Is Seidl's plan optimal for four electrons with a softened Coulomb repulsion?

On a continuous line, the unit cells from x = 0 to 11 have constant densities ρ = A 0.15, B 0.25, C 0.35, D 0.45, E 0.55, F 0.55, G 0.5, H 0.45, J 0.35, K 0.25, L 0.15. Pairs at distance d repel with w = 1/√(d² + 4). V is the least mean repulsion of any plan, a joint distribution of the 4 positions with density ρ.

Bounds on V are rounded outwards (lower ones down, upper ones up), and percentages come from the printed numbers. Numbers after “at least” are rounded down, and those after “within” up, as is the constant κ.

With ∫xρ = 21.95 and ∫x²ρ ≈ 147.233, the mean d² of a pair is at most (2/3)(147.233 − 481.803/4) ≈ 17.85, which would need a fixed centre of mass. As w is falling and convex in d², V ≥ 1.283.

The running totals of ρ are 0.15, 0.4, 0.75, 1.2, 1.75, 2.3, 2.8, 3.25, 3.6, 3.85, 4. Seidl's plan puts particles where they reach t, t + 1, t + 2 and t + 3, for t uniform in (0, 1), moving linearly through
t | positions | repulsion, at the unrounded positions
0 | 0, 3.56, 5.45, 7.44 | 1.493
0.15 | 1, 3.89, 5.73, 7.78 | 1.567
0.2 | 1.2, 4, 5.82, 7.89 | 1.579
0.25 | 1.4, 4.09, 5.91, 8 | 1.589
0.3 | 1.6, 4.18, 6, 8.14 | 1.596
0.4 | 2, 4.36, 6.2, 8.43 | 1.609
0.6 | 2.57, 4.73, 6.6, 9 | 1.608
0.75 | 3, 5, 6.9, 9.6 | 1.586
0.8 | 3.11, 5.09, 7, 9.8 | 1.575
0.85 | 3.22, 5.18, 7.11, 10 | 1.563
1 | 3.56, 5.45, 7.44, 11 | 1.490
Integrating over t gives V ≤ 1.57446. The plan would be optimal if w were convex in d, but w is concave below d ≈ 1.41. The tangent at d = 2.55 stays under w down to 0, and using it on that stretch makes w convex and gives V ≥ 1.56577. The two differ because neighbours come within 1.82.

A plan on cell centres becomes a continuous one, with the same distances, when all particles slide together across their cells. This one gives V ≤ 1.595:
probability | cells | d | repulsion, rounded
0.15 | ADFH | 3, 5, 7, 2, 4, 2 | 0.27735 + 0.18570 + 0.13736 + 0.35355 + 0.22361 + 0.35355 = 1.53112
0.05 | BDFH | 2, 4, 6, 2, 4, 2 | 0.35355 + 0.22361 + 0.15811 + 0.35355 + 0.22361 + 0.35355 = 1.66598
0.05 | BEFH | 3, 4, 6, 1, 3, 2 | 0.27735 + 0.22361 + 0.15811 + 0.44721 + 0.27735 + 0.35355 = 1.73718
0.05 | BEFJ | 3, 4, 7, 1, 4, 3 | 0.27735 + 0.22361 + 0.13736 + 0.44721 + 0.22361 + 0.27735 = 1.58649
0.1 | BEGJ | 3, 5, 7, 2, 4, 2 | 0.27735 + 0.18570 + 0.13736 + 0.35355 + 0.22361 + 0.35355 = 1.53112
0.2 | CEGJ | 2, 4, 6, 2, 4, 2 | 0.35355 + 0.22361 + 0.15811 + 0.35355 + 0.22361 + 0.35355 = 1.66598
0.15 | CEGK | 2, 4, 7, 2, 5, 3 | 0.35355 + 0.22361 + 0.13736 + 0.35355 + 0.18570 + 0.27735 = 1.53112
0.05 | DFGK | 2, 3, 6, 1, 4, 3 | 0.35355 + 0.27735 + 0.15811 + 0.44721 + 0.22361 + 0.27735 = 1.73718
0.05 | DFHK | 2, 4, 6, 2, 4, 2 | 0.35355 + 0.22361 + 0.15811 + 0.35355 + 0.22361 + 0.35355 = 1.66598
0.15 | DFHL | 2, 4, 7, 2, 5, 3 | 0.35355 + 0.22361 + 0.13736 + 0.35355 + 0.18570 + 0.27735 = 1.53112

For a lower bound, take any plan and round each coordinate up or down at random, independently and without bias, to a mesh of spacing h. That adds a variance of h²/6 on average, so if w″ ≤ κ the repulsion rises by at most κh²/6 for each pair, or κh² in all. Here w″ peaks at d² = 6, and κ = 0.0253 suffices. Whatever the plan, each cell's weight goes equally to its ends, giving node occupations m. So for any potential u on the nodes, the rounded plan costs at least the mesh bound, Σmu + min(repulsion − Σu), minimized over all their configurations. For h = 1, with an optimal u rounded:
x = 0, 1, 2, 3, 4, 5, 6, 7, 8, 9, 10, 11: m = 0.075, 0.2, 0.3, 0.4, 0.5, 0.55, 0.525, 0.475, 0.4, 0.3, 0.2, 0.075; u = 0.028, 0.125, 0.26, 0.395, 0.558, 0.614, 0.586, 0.531, 0.367, 0.232, 0.097, 0
Rounded down, Σmu is 1.6754 and the minimum is −0.1063, with particles at 3, 5, 7 and 11.

Finer meshes, with upper bounds from sliding plans across cells of side h (the best of which stands for V in gap/V), give
h | nodes | mesh bound | κh², rounded up | V ≥ | V ≤ | gap/V | time
1 | 12 | 1.569 | 0.026 | 1.543 | 1.595 | 3.3% | 0.02 s
1/2 | 23 | 1.5757 | 0.0064 | 1.5693 | 1.5783 | 0.57% | 0.03 s
1/4 | 45 | 1.57481 | 0.00159 | 1.57322 | 1.57565 | 0.15% | 0.2 s
1/8 | 89 | 1.57442 | 0.00040 | 1.57402 | 1.57480 | 0.050% | 1 s

The best of these bounds are 1.57402 ≤ V ≤ 1.57446, so Seidl's plan is within 0.028%, but not proved optimal. Changing the range in w = 1/√(d² + s), and taking the better of the mesh h = 1/8 and the bounds from Seidl's plan:
s | V ≥ | V ≤ | Seidl's plan | which is
0.25 | 1.9622 | 1.9623 | 1.9623 | optimal, as the tangent at d = 0.64 leaves w unchanged at all its distances
1 | 1.8549 | 1.8550 | 1.8550 | optimal, as the tangent at d = 1.28 leaves w unchanged at all its distances
9 | 1.3193 | 1.3197 | 1.3218 | too high by at least 0.15%
36 | 0.84496 | 0.84504 | 0.85013 | too high by at least 0.60%